Casimir bounds for a Heisenberg magnet in a field on an infinite orthogonal-dimer chain

Site i has spin sᵢ and spin vector Sᵢ (ħ = 1). H is the sum of h over all shifts of the site numbers by multiples of 4. Enclose the ground-state energy per cell, e₀, for
  h = 2S₁·S₂ + 2S₁·S₃ − S₂·S₃ + 2S₂·S₄ + 3S₃·S₄ + 2S₄·S₅ − 14(S₁ᶻ + S₂ᶻ + S₃ᶻ + S₄ᶻ), with spin 1/2 on site 1; 5/2 on sites 2, 3 and 4

Bounds are rounded outwards (lower ones down, upper ones up). Percentages come from the rounded numbers as printed.

Giving each term its own lowest eigenvalue, e₀ ≥ −345/2. Larger blocks can do better, and the addition of angular momenta solves some of them. Translates of a term count as the same term.

If the spins of two groups of sites add up to p ≥ q, the scalar product of their spin vectors is at least −q(p + 1). Two groups of sites whose spins add up to p and q have, at total spin S, a scalar product of at least [S(S+1) − p(p+1) − q(q+1)]/2. When a block's field μ equals one of its allowed values of S, S(S+1)/2 − μS is least there. Allowing single bonds to take shares of the field, write h as the sum of the left sides in
  (2/3)(−S₁·S₂) ≥ −5/6
  −S₂·S₃ ≥ −25/4
  2S₅·S₄ ≥ −2·(1/2)·(7/2) = −7/2
  (8/3)[S₁·S₂ − 3(S₁ + S₂)ᶻ] ≥ (8/3)[(12 − 3/4 − 35/4)/2 − 9] = −62/3
  2[S₁·S₃ − 3(S₁ + S₃)ᶻ] ≥ 2[(12 − 3/4 − 35/4)/2 − 9] = −31/2
  2[S₂·S₄ − 3(S₂ + S₄)ᶻ] ≥ 2[(12 − 2·(35/4))/2 − 9] = −47/2
  S₃·S₄ − 2(S₃ + S₄)ᶻ ≥ (6 − 2·(35/4))/2 − 4 = −39/4
  2[S₃·S₄ − 3(S₃ + S₄)ᶻ] ≥ −47/2
The shared terms add up: −2/3 + 8/3 = 2 for S₁·S₂; −(8/3)·3 − 2·3 = −14 for S₁ᶻ, S₂ᶻ; −2·3 − 1·2 − 2·3 = −14 for S₃ᶻ, S₄ᶻ; 1 + 2 = 3 for S₃·S₄. So e₀ ≥ −207/2 = −103.5.

Allowing stars (a site with some of its neighbours), write h as the sum of the left sides in
  −S₂·S₃ ≥ −25/4
  (7/4)[S₁·S₂ − 3(S₁ + S₂)ᶻ] ≥ (7/4)[(12 − 3/4 − 35/4)/2 − 9] = −217/16
  (7/12)[S₁·S₃ − 3(S₁ + S₃)ᶻ] ≥ (7/12)[(12 − 3/4 − 35/4)/2 − 9] = −217/48
  (11/24)S₅·(S₄ + S₇) ≥ −(11/24)·(1/2)·6 = −11/8
  (1/4)S₅·(S₄ + S₆ + S₇) ≥ −(1/4)·(1/2)·(17/2) = −17/16
  (17/24)[S₃·(S₁ + S₄) − (7/2)(S₁ + S₃ + S₄)ᶻ] ≥ (17/24)[(63/4 − 35/4 − 12)/2 − 49/4] = −1003/96
  (5/4)[S₄·(S₂ + S₃) − (9/2)(S₂ + S₃ + S₄)ᶻ] ≥ (5/4)[(99/4 − 35/4 − 30)/2 − 81/4] = −545/16
  (1/4)[S₄·(S₂ + S₃) − (11/2)(S₂ + S₃ + S₄)ᶻ] ≥ (1/4)[(143/4 − 35/4 − 30)/2 − 121/4] = −127/16
  (1/2)[S₄·(S₂ + S₅) − (7/2)(S₂ + S₄ + S₅)ᶻ] ≥ (1/2)[(63/4 − 35/4 − 12)/2 − 49/4] = −59/8
  (19/24)[S₄·(S₃ + S₅) − (7/2)(S₃ + S₄ + S₅)ᶻ] ≥ (19/24)[(63/4 − 35/4 − 12)/2 − 49/4] = −1121/96
Here 7/4 + 1/4 = 2 for S₁·S₂; −(7/4)·3 − (7/12)·3 − (17/24)·(7/2) − (1/2)·(7/2) − (19/24)·(7/2) = −14 for S₁ᶻ; −(7/4)·3 − (5/4)·(9/2) − (1/4)·(11/2) − (1/2)·(7/2) = −14 for S₂ᶻ; 7/12 + 11/24 + 1/4 + 17/24 = 2 for S₁·S₃; −(7/12)·3 − (17/24)·(7/2) − (5/4)·(9/2) − (1/4)·(11/2) − (19/24)·(7/2) = −14 for S₃ᶻ; 11/24 + 1/4 + 1/2 + 19/24 = 2 for S₄·S₅; 17/24 + 5/4 + 1/4 + 19/24 = 3 for S₃·S₄; −(17/24)·(7/2) − (5/4)·(9/2) − (1/4)·(11/2) − (1/2)·(7/2) − (19/24)·(7/2) = −14 for S₄ᶻ; 5/4 + 1/4 + 1/2 = 2 for S₂·S₄. So e₀ ≥ −4717/48 ≥ −98.2709. Allowing fully connected groups gains nothing.

Allowing bipartite blocks (two groups with every bond between them), write h as the sum of the left sides in
  −S₂·S₃ ≥ −25/4
  (5/2)(−S₂ᶻ) ≥ −25/4
  S₅·S₄ ≥ −(1/2)·(7/2) = −7/4
  S₄·(S₃ + S₅) − (5/2)(S₃ + S₄ + S₅)ᶻ ≥ (35/4 − 35/4 − 12)/2 − 25/4 = −49/4
  (1/2)[(S₁ + S₄)·(S₂ + S₃) − 5(S₁ + S₂ + S₃ + S₄)ᶻ] ≥ (1/2)[(30 − 12 − 30)/2 − 25] = −31/2
  (3/2)[(S₁ + S₄)·(S₂ + S₃) − 6(S₁ + S₂ + S₃ + S₄)ᶻ] ≥ (3/2)[(42 − 12 − 30)/2 − 36] = −54
Here −5/2 − (1/2)·5 − (3/2)·6 = −14 for S₂ᶻ; 1 + 1 = 2 for S₄·S₅; 1 + 1/2 + 3/2 = 3 for S₃·S₄; −1·(5/2) − (1/2)·5 − (3/2)·6 = −14 for S₄ᶻ, S₃ᶻ, S₁ᶻ; 1/2 + 3/2 = 2 for S₁·S₂, S₁·S₃, S₂·S₄. So e₀ ≥ −96.

For an upper bound, take the state, repeated every four sites, with
  S₂ + S₃ (spin 5) and S₁ + S₄ (spin 3) coupled to spin 5 up, with scalar product −6 and ⟨S₁ᶻ⟩ = 1/6, ⟨S₂ᶻ⟩ = ⟨S₃ᶻ⟩ = 2, ⟨S₄ᶻ⟩ = 5/6
In a group of sites at its largest spin p, Sᵢ acts as sᵢ/p times the group's spin, and an inner bond gives sᵢsⱼ. The moments follow from a rule: if spins p and q are coupled to total spin S with Sᶻ = S, the first has the mean z component [S(S+1) + p(p+1) − q(q+1)]/(2S + 2). A bond between separate factors of the state gives ⟨Sᵢᶻ⟩⟨Sⱼᶻ⟩. This gives ⟨h⟩ = 2·(−1/2) + 2·(−1/2) − 25/4 + 2·(−5/2) + 3·(−5/2) + 2·(5/6)·(1/6) − 14·5 = −3257/36 ≤ −90.4722.

Hence −96 ≤ e₀ ≤ −90.4722, a gap of 6.1% of the trial energy's depth below the spectrum's mean (at 0).